Using the spin of an open shell in a 2-RDM bound: H₆⁻ as a trigonal prism with edges of 1.40 Å

H₆⁻, as a trigonal prism (4, 5, 6 above 1, 2, 3) with edges of 1.40 Å. We keep all 7 electrons, in 6 localized ROHF/cc-pVDZ orbitals of the doublet. Filled in the mean field: 1 = s(H2) + s(H3) + s(H5) + s(H6), 2 = s(H1), 3 = s(H4). Half filled: 4 = s(H2) − s(H3) + s(H5) − s(H6). Empty: 5 = s(H2) − s(H3) − s(H5) + s(H6), 6 = σ*(H1–H4).

H = Σ h_pq E_pq + ½ Σ (pq|rs)(E_pq E_rs − δ_qr E_ps), where E_pq = a_p†a_q + b_p†b_q, and a and b annihilate up and down electrons. Our bounds are for this finite model, defined by these rounded integrals, with h_pq = h_qp, (pq|rs) = (qp|rs) = (rs|pq) and all others zero. Repulsion integrals under 10 were replaced by their mean field. All energies are in millihartree.
h11 = −2258, h22 = −2071, h33 = −2071, h44 = −1945, h55 = −1756, h66 = −1757, h12 = −175, h13 = −175, h23 = −21, h26 = −12, h36 = 12
(11|11) = 419, (11|22) = 324, (11|33) = 324, (11|44) = 378, (11|55) = 414, (11|66) = 329, (22|22) = 421, (22|33) = 326, (22|44) = 305, (22|55) = 328, (22|66) = 401, (33|33) = 421, (33|44) = 305, (33|55) = 328, (33|66) = 401, (44|44) = 367, (44|55) = 389, (44|66) = 310, (55|55) = 442, (55|66) = 335, (66|66) = 456
(12|12) = 44, (13|13) = 44, (14|14) = 101, (15|15) = 69, (16|16) = 33, (23|23) = 43, (24|24) = 22, (25|25) = 41, (26|26) = 93, (34|34) = 22, (35|35) = 41, (36|36) = 93, (45|45) = 101, (46|46) = 19, (56|56) = 44
(11|12) = 11, (11|13) = 11, (11|23) = −36, (11|26) = −36, (11|36) = 36, (22|12) = 34, (22|23) = 29, (22|26) = 78, (22|36) = 21, (22|45) = 26, (33|13) = 34, (33|23) = 29, (33|26) = −21, (33|36) = −78, (33|45) = −26, (44|12) = 10, (44|13) = 10, (44|23) = −27, (44|26) = −28, (44|36) = 28, (55|12) = 12, (55|13) = 12, (55|23) = −42, (55|26) = −40, (55|36) = 40, (66|12) = 15, (66|13) = 15, (66|23) = 43, (66|26) = 45, (66|36) = −45
(12|13) = −36, (12|16) = −33, (12|26) = 18, (12|36) = 13, (12|45) = 59, (13|16) = 33, (13|26) = −13, (13|36) = −18, (13|45) = −59, (14|25) = 59, (14|35) = −59, (14|56) = −61, (15|24) = 35, (15|34) = −35, (15|46) = −35, (16|45) = −54, (23|26) = 33, (23|36) = −33, (24|34) = −15, (24|46) = −17, (25|35) = −39, (25|56) = −40, (26|36) = 24, (26|45) = 21, (34|46) = 17, (35|56) = 40, (36|45) = 21

How cheaply can we narrow the window on the energy E of the lowest doublet, and how much comes from its spin alone? The variational 2-RDM (two-electron reduced density matrix) lower bound, or bootstrap, is a semidefinite program. Its unknowns are the one- and two-body moments (expectation values), and it minimizes ⟨H⟩ under conditions that the true state meets. The moments that it finds, the minimizer, need not be those of any state. They can be taken real, and averaged over spin rotations and the changes of orbitals' signs that leave H unchanged. For an open shell, averaging over rotations makes the program smaller but the bound weaker. We start with the sum rules ⟨N⟩ = 7, ⟨E_pq N⟩ = 7⟨E_pq⟩ and ⟨S²⟩ = ¾, and with ⟨O†O⟩ ≥ 0 for every O that removes two electrons (the P condition), adds two (Q) or moves one (G). Our plan from the start is to take the state with Sz = S in place of the average over rotations. In the first step we compare that with some cheap conditions, and then we set a target for the gap. At each later step we try further conditions, going on to larger ones, up to a limit, if none gains much. We shortlist them by their results, and from that list keep the cheapest that meets the target, or else the cheapest that gains at least nine tenths as much as the best.

For orbital 1, say, α1 = a1†a1, β1 = b1†b1, α1′ = 1 − α1, n1 = E11, m1 = 2 − n1, q1 = n1 − 1, S1 is its spin, and z1, s1 and d1 project on zero, single and double occupation. A configuration lists the number of electrons in each orbital. The upper bound comes from a truncated configuration-interaction (CI) trial state, here CISD (up to two electrons moved from 222100), at −8077.81. Its main configurations, with their weights rounded down, are 222100 92.5%, 121210 1.2%, 112210 1.2%, 220102 0.80%, 202102 0.80%, 122011 0.67%. We build several such states with the help of full CI, which is affordable here, and pick one with a small error. Full CI also guides the search, by showing how much is left to gain. Numbers are computed in floating point unless they are called proved. Proved bounds are rounded outwards. Unproved energies and gains can be off by 1 in their last digit, as we round them so that they add up. Working uses the printed numbers, an expectation value given without working uses the unrounded moments, and a 0 may be a small number rounded.

Step 1. P, Q and G give −8122.02, which leaves a gap of 44.21. We show a few of the moments, rounded, in units of 10⁻³. We mostly pick ones that differ a lot from the trial state's, or that a test below depends on.
moment | meaning | trial state | minimizer
d5 | orbital 5 doubly occupied | 12 | 48
q4 | excess electrons in orbital 4 | 18 | 359
s4 | orbital 4 singly occupied | 963 | 621
m2n6 | holes in s(H1) times electrons in σ*(H1–H4) | 42 | 152
m3n6 | holes in s(H4) times electrons in σ*(H1–H4) | 42 | 152
S1·S5 | spin correlation of orbital 1 and orbital 5 | 7 | 12
E21 | an electron from orbital 1 to s(H1) | 12 | 130
Against the trial state, the minimizer changes the terms of H that move no electrons by +87.8. Among the others, it saves most on moving an electron from orbital 1 to s(H1) (−25.2), then an electron from orbital 1 to s(H4) (−25.2), then a pair from orbital 4 to orbital 5 (−18.6).

To find the numbered tests, we scan thousands of simple inequalities and equations at the minimizer, and pick a few that it breaks, favouring short ones with a large estimated gain.

Erdahl's T1 condition is ⟨O†O + OO†⟩ ≥ 0 for any sum O of products of three annihilators. The three-body terms cancel.
(1) This tests the amplitude for moving two electrons from s(H1) and s(H4) to orbital 5 with the T1 operators u = b2a3a6 and v = a5b5a6, writing (u,v) for ⟨u†v + vu†⟩.
(u,u) = ⟨β2α3α6 + β2′α3′α6′⟩ = ⟨½ n6 + ¼ m2m3 − ¼ m2n6 − ¼ m3n6 − ⅓ S2·S3 − ⅓ S2·S6 + ⅓ S3·S6⟩ = ½(103) + ¼(68) − ¼(152) − ¼(152) − ⅓(2) − ⅓(2) + ⅓(2) ≈ −8.2, which is already impossible
(v,v) = ⟨α5β5α6 + α5′β5′α6′⟩ = ⟨1 − n5 − ½ n6 + d5 + ½ n5n6⟩ = 1000 − 101 − ½(103) + 48 + ½(126) = 958.5
(u,v) = ⟨−a5†b5†b2a3⟩ = ⟨−½ E52E53⟩ = −½(152) = −76
For O = 12u + v, (O,O) = 144(−8.2) + 958.5 + 24(−76) ≈ −2046, which is impossible. The trial state gives 1304.

(2) An odd number of electrons in orbital 1 leaves a net spin. With Y = m1 − 1 and T = S1 − 2 S5, Y + 2Tz is odd, so its square is at least 1, and averaging over rotations gives 3Y² + 4T² ≥ 3.
⟨Y²⟩ = ⟨1 − m1 + 2 z1⟩ = 1000 − 173 + 2(10) = 847
⟨T²⟩ = ⟨¾ s1 + 3 s5 − 4 S1·S5⟩ = ¾(153) + 3(5) − 4(12) ≈ 82
⟨3Y² + 4T² − 3⟩ = 3(847) + 4(82) − 3000 = −131, which is impossible. The trial state gives 325.

(3) The spin of orbital 1 can couple to orbital 5 only while that holds one electron, and S1·S5 is −¾ in a singlet and ¼ in a triplet. So S1·S5 ≤ ¼ s5.
⟨¼ s5 − S1·S5⟩ = ¼(5) − 12 = −10.75, which is impossible. The trial state gives 1.9.

T2 is like T1, but for products of a creator followed by two annihilators. Braces limit O to some orbitals. Three sets in braces give the orbitals for each of O's three factors. Doublet or quartet limits O to that spin. We can ask that a few orbitals have a positive reduced density matrix, with only the electron numbers and spins that the other orbitals can complete. Its higher moments are new unknowns, shared with any other condition on those orbitals.
A condition's cost is its number of Lagrange multipliers: one for an equation or inequality, and r(r + 1)/2 for each spin block with r rows, which makes 2034 for P, Q and G. Its least eigenvalue is that of its matrix at the current minimizer, in the moments' units, with a row for each distinct product of operators. Its gain is the rise in the bound when we add it and solve again. A density matrix has a row for each allowed state. Higher moments are chosen to make the least eigenvalue as large as possible, even where kept conditions share them.
Instead of averaging over rotations, we can take the member |ψ⟩ of the multiplet with Sz = S. Its up and down moments are then separate unknowns, the sum rules say that N↑ − 4, N↓ − 3 and S₊ = Σ a_p†b_p annihilate it, and each block has one change in Sz instead of one spin.
To search for good orbitals for a type of condition, we estimate the gains of many choices, solve with up to three of the most promising, and list the best. Other candidates may just take the orbitals of a numbered test. In all we solve with 15 conditions, and list 9.
condition | cost | least eigenvalue | gain
density matrix of {1,5} | 15 | −5.4 | 1.56
(3) for every choice of orbitals | 30 | – | 1.61
T1 on {6}{2,5}{3,5} | 34 | −21 | 2.21
quartet T2 on {4,5,6} | 45 | −9.4 | 0.53
density matrix of {1,4,5} | 104 | −1.4 | 2.60
T1 on {2,3,5,6} | 220 | −21 | 3.01
density matrices of {1,2,5}, {1,4,5} and {1,5,6} | 312 | −1.5 | 2.75
T2 on {1,2,5} | 423 | −16 | 1.52
P, Q and G for Sz = S | 5772 | – | 20.04
Taking Sz = S gains most in this table, but we put a low cap on the others' cost. Adding all of T1 instead would gain 22.64 at a cost of 2695. As planned, we take Sz = S from now on, and the gap falls to 24.17. We set a target of 7.

Step 2.
moment | meaning | trial state | minimizer
q4 | excess electrons in orbital 4 | 18 | 324
n5n6 | electrons in orbital 5 times electrons in σ*(H1–H4) | 9 | 102
α2 − β2 | spin density of s(H1) | −2 | 109
α4 − β4 | spin density of orbital 4 | 955 | 605
E21 | an electron from orbital 1 to s(H1) | 12 | 117

The negative eigenvalues of the whole T1 matrix, over spin orbitals, add up to −584 in those units, with most weight on products of the orbitals 236 (9%), 245 (6%), 345 (6%) and 246 (6%). Those of T2 add up to −2426, led by 6†45 (4%), 5†26 (3%), 5†36 (3%) and 5†45 (2%).

(4) This tests the amplitude for moving an electron from s(H1) to s(H4) with the T2 operators u = a5†b2a6 and v = a5†b3a6.
(u,u) = ⟨β2α5′α6 + β2′α5α6′⟩ = ⟨α6 + β2′α5 − β2′α6 − α5α6⟩ = 59 + 22 − 42 − 37 = 2
(v,v) = ⟨β3α5′α6 + β3′α5α6′⟩ = ⟨α6 + β3′α5 − β3′α6 − α5α6⟩ = 59 + 22 − 42 − 37 = 2
(u,v) = ⟨−b3†b2α5 + b3†b2α6⟩ = −16 + (−7) = −23
For O = u + v, (O,O) = 2 + 2 + 2(−23) = −42, which is impossible. The trial state gives 29.

(5) X = β4 + α5 + β5 − β1′ − α6 takes integer values, so X(X − 1) ≥ 0.
⟨½X(X − 1)⟩ = ⟨β1′ + α6 − β1′β4 − β1′α5 − β1′β5 + β1′α6 + β4α5 + β4β5 − β4α6 + α5β5 − α5α6 − β5α6⟩ = 139 + 59 − 134 − 36 − 14 + 19 + 26 + 4 − 49 + 29 − 37 − 20 = −14, which is impossible. The trial state gives 40. Mixing in 14/54 ≈ 26% of the trial state would repair it, so alone it can close at most that much of the gap.

(6) In a doublet, the spins of orbital 5 and σ*(H1–H4) are correlated equally along every axis, since S5·S6 − 3 S5z S6z has spin 2, which can't couple ½ to ½.
⟨S5·S6 − 3 S5z S6z⟩ = ⟨−½ α5α6 + ½ β5α6 + ½ α5β6 − a5†b6†b5a6 − ½ β5β6⟩ = −½(37) + ½(20) + ½(25) − 0 − ½(19) = −5.5, which is impossible.

Spin-resolved P, Q and G count only the part of O|ψ⟩ whose spin equals its Sz = M ≥ 0. With O′ = [S₊, O] and O″ = [S₊, O′], its squared norm is ⟨O†O⟩ − ⟨O′†O′⟩/(2M + 2) + ⟨O″†O″⟩/(2(2M + 2)(2M + 3)). The quadrupole sum rules say that all two-body operators of spin 2 have zero expectation in a doublet.
We solve with 20 conditions, and list 12. From a long list like this one we also drop some at random, but never the best of all.
condition | cost | least eigenvalue | gain
(5) alone | 1 | – | 0.22
(4) with any coefficients | 3 | −20 | 0.52
T2 on {5}†{6}{2,3} | 48 | −21 | 0.61
T1 on {2,3,6} | 92 | −17 | 1.98
quadrupole sum rules | 120 | – | 1.83
T1 on {2,6}{3,6}{1,2,3} | 400 | −19 | 2.57
T1 on {1,2,3,6} | 620 | −20 | 3.12
T2 on {4,5}†{2,3,6}{2,3,6} | 642 | −25 | 1.77
spin-resolved P | 786 | −3.8 | 0.17
spin-resolved Q | 786 | −3.1 | 0.44
density matrices of {1,2,3}, {2,3,5}, {2,3,6} and {2,5,6} | 872 | – | 4.55
spin-resolved G | 3294 | −5.7 | 1.21
We keep the density matrices of {1,2,3}, {2,3,5}, {2,3,6} and {2,5,6}, and the gap falls to 19.62.

Step 3.
moment | meaning | trial state | minimizer
s4 | orbital 4 singly occupied | 963 | 645
α2 − β2 | spin density of s(H1) | −2 | 106
α4 − β4 | spin density of orbital 4 | 955 | 612
E21 | an electron from orbital 1 to s(H1) | 12 | 123
E41E65 | electrons from orbital 1 to orbital 4 and from orbital 5 to σ*(H1–H4) | 3 | 41

The negative eigenvalues of T1 add up to −347, led by 345 (8%), 346 (7%), 246 (7%) and 245 (6%). Those of T2 add up to −1361, led by 5†45 (3%), 6†45 (3%), 6†35 (2%) and 4†35 (2%).

(7) This tests the amplitude for moving two electrons from orbitals 1 and 5 to orbital 4 and σ*(H1–H4) with the T2 operators u = a5†b4b5, v = a6†b1b5 and w = a6†b4b6.
(u,u) = ⟨β4α5′β5 + β4′α5β5′⟩ = ⟨α5 − β4α5 + β4β5 − α5β5⟩ = 64 − 29 + 7 − 27 = 15
(v,v) = ⟨β1β5α6′ + β1′β5′α6⟩ = ⟨β5 − β1′β5 + β1′α6 − β5α6⟩ = 29 − 13 + 18 − 21 = 13
(w,w) = ⟨β4α6′β6 + β4′α6β6′⟩ = ⟨α6 − β4α6 + β4β6 − α6β6⟩ = 66 − 40 + 14 − 28 = 12
(u,v) = ⟨−a6†b4†b1a5⟩ = −17
(u,w) = ⟨−a5†b6†b5a6⟩ = −1
(v,w) = ⟨b4†b6†b5b1⟩ = 10
For O = 2u + 2v − w, (O,O) = 4(15) + 4(13) + 12 + 8(−17) − 4(−1) − 4(10) = −48, which is impossible. The trial state gives 84.

We solve with 25 conditions, and list 12.
condition | cost | least eigenvalue | gain
quadrupole sum rules | 120 | – | 1.47
T1 on {1,2,3,6} | 620 | −5.3 | 0.53
T2 on {5,6}†{1,4}{5,6} | 672 | −6.4 | 0.15
spin-resolved Q | 786 | −7.8 | 0.56
spin-resolved P | 786 | −2.7 | 0.08
density matrices of {1,2,4}, {2,3,4}, {2,4,5} and {3,4,6} | 872 | – | 0.30
T2 on {5,6}†{3,5,6}{2,3,5,6} | 1962 | −6.0 | 0.39
T1 on {2,3,4,5,6} | 2660 | −12 | 2.07
spin-resolved G | 3294 | −9.4 | 1.11
all of T1 | 8610 | −20 | 9.86
T2 on {2,3,4,5,6}†{3,6}{2,4,5,6} | 13470 | −14 | 2.39
T2 on {3,5,6}†{1,4,5,6}{2,3,5,6} | 16812 | −17 | 2.79
The last addition has cut the gain of T1 on {1,2,3,6} from 3.12 to 0.53. We keep all of T1, and the gap falls to 9.76.

Step 4. The unit is now 10⁻⁴.
moment | meaning | trial state | minimizer
q4 | excess electrons in orbital 4 | 183 | 2487
s4 | orbital 4 singly occupied | 9631 | 7222
α3 − β3 | spin density of s(H4) | −22 | 754
α4 − β4 | spin density of orbital 4 | 9546 | 7028
E31 | an electron from orbital 1 to s(H4) | 121 | 904
Against the trial state, the minimizer changes the terms of H that move no electrons by +55.9. Among the others, it saves most on moving an electron from orbital 1 to s(H4) (−17.0), then an electron from orbital 1 to s(H1) (−16.9), then a pair from orbital 4 to orbital 5 (−7.6).

The whole T1 matrix has hardly any negative part. The negative eigenvalues of T2 add up to −1315, led by 6†56 (5%), 5†56 (3%), 6†46 (3%) and 5†15 (3%).

(8) In a doublet, the spins of orbital 5 and σ*(H1–H4) are correlated equally along every axis, since 3 S5z S6z − S5·S6 has spin 2, which can't couple ½ to ½.
⟨3 S5z S6z − S5·S6⟩ = ⟨½ α5α6 − ½ β5α6 − ½ α5β6 + a5†b6†b5a6 + ½ β5β6⟩ = ½(100) − ½(98) − ½(139) + 23 + ½(60) = −15.5, which is impossible.

T2′ extends T2 by letting each of its two squares add its own single annihilators, on any of the same orbitals, to O.
We solve with 10 conditions, and list 9.
condition | cost | least eigenvalue | gain
quadrupole sum rules | 120 | – | 0.66
spin-resolved P | 786 | 3.8 | 0.00
spin-resolved Q | 786 | −12 | 0.11
T1 on {1,2,3,4,5} | 2660 | 2.9 | 0.00
spin-resolved G | 3294 | −22 | 0.44
T2 on {3,4,5,6}†{3,5,6}{2,3,4,5,6} | 15852 | −26 | 0.14
T2 on {3,5,6}†{1,4,5,6}{2,3,5,6} | 16812 | −9.8 | 0.02
T2′ on {1,2,3,4,6} | 36960 | −60 | 0.91
T2 on {1,3,4,5,6}†{3,5,6}{1,2,3,4,6} | 39950 | −32 | 0.38
We keep T2′ on {1,2,3,4,6}, and the gap falls to 8.85.

Step 5.
moment | meaning | trial state | minimizer
q4 | excess electrons in orbital 4 | 183 | 2486
s4 | orbital 4 singly occupied | 9631 | 7204
α2 − β2 | spin density of s(H1) | −22 | 778
α4 − β4 | spin density of orbital 4 | 9546 | 7006
E21 | an electron from orbital 1 to s(H1) | 121 | 902

The negative eigenvalues of T2 add up to −768, led by 5†56 (6%), 5†15 (5%), 5†45 (5%) and 5†25 (4%).

(9) In a doublet, the spins of s(H1) and s(H4) are correlated equally along every axis, since 3 S2z S3z − S2·S3 has spin 2, which can't couple ½ to ½.
⟨3 S2z S3z − S2·S3⟩ = ⟨½ α2′α3′ − ½ β2′α3′ − ½ α2′β3′ + a2†b3†b2a3 + ½ β2′β3′⟩ = ½(17) − ½(68) − ½(68) + 13 + ½(64) = −14.5, which is impossible.

condition | cost | least eigenvalue | gain
quadrupole sum rules | 120 | – | 0.44
spin-resolved P | 786 | −0.55 | 0.00
spin-resolved Q | 786 | −14 | 0.09
spin-resolved G | 3294 | −18 | 0.28
T2′ on {1,2,3,4,5}†{4,5,6}{2,3,5,6} | 26876 | −47 | 0.94
T2 on {1,2,3,4,5,6}†{2,5,6}{2,3,4,5,6} | 35550 | −23 | 0.21
We keep T2′ on {1,2,3,4,5}†{4,5,6}{2,3,5,6}, and the gap falls to 7.91.

In one more step we solve with 5 conditions, but the one that we would keep narrows the gap by only 5%. We stop without it.

The bound falls short of the target. All three spin-resolved conditions and the quadrupole sum rules, in place of our additions, would leave 20.68. Leaving out each addition in turn would lose 0.00, 3.08, 0.86 and 0.94. For comparison, P, Q and G for Sz = S would leave 9.92 with all of T1 at a cost of 8610, or 4.32 with all of T2′ at a cost of 109632.

For the conditions that we kept, the Lagrange multipliers write H as a constant plus terms with nonnegative expectation values (a sum-of-squares certificate, too long to print). Rounding them and the trial state, checking in exact arithmetic and rounding the result outwards proves −8085.72 ≤ E ≤ −8077.81.
Evaluating the certificate in the trial state shows where the remaining gap is, rounded so as to add up: 0.18 in P, 1.52 in Q, 1.42 in G, 2.69 in all of T1, 1.07 in T2′ on {1,2,3,4,6} and 1.03 in T2′ on {1,2,3,4,5}†{4,5,6}{2,3,5,6}. The other condition has under 0.01. Full CI gives −8081.45, so 3.64 of the gap is the trial state's own error.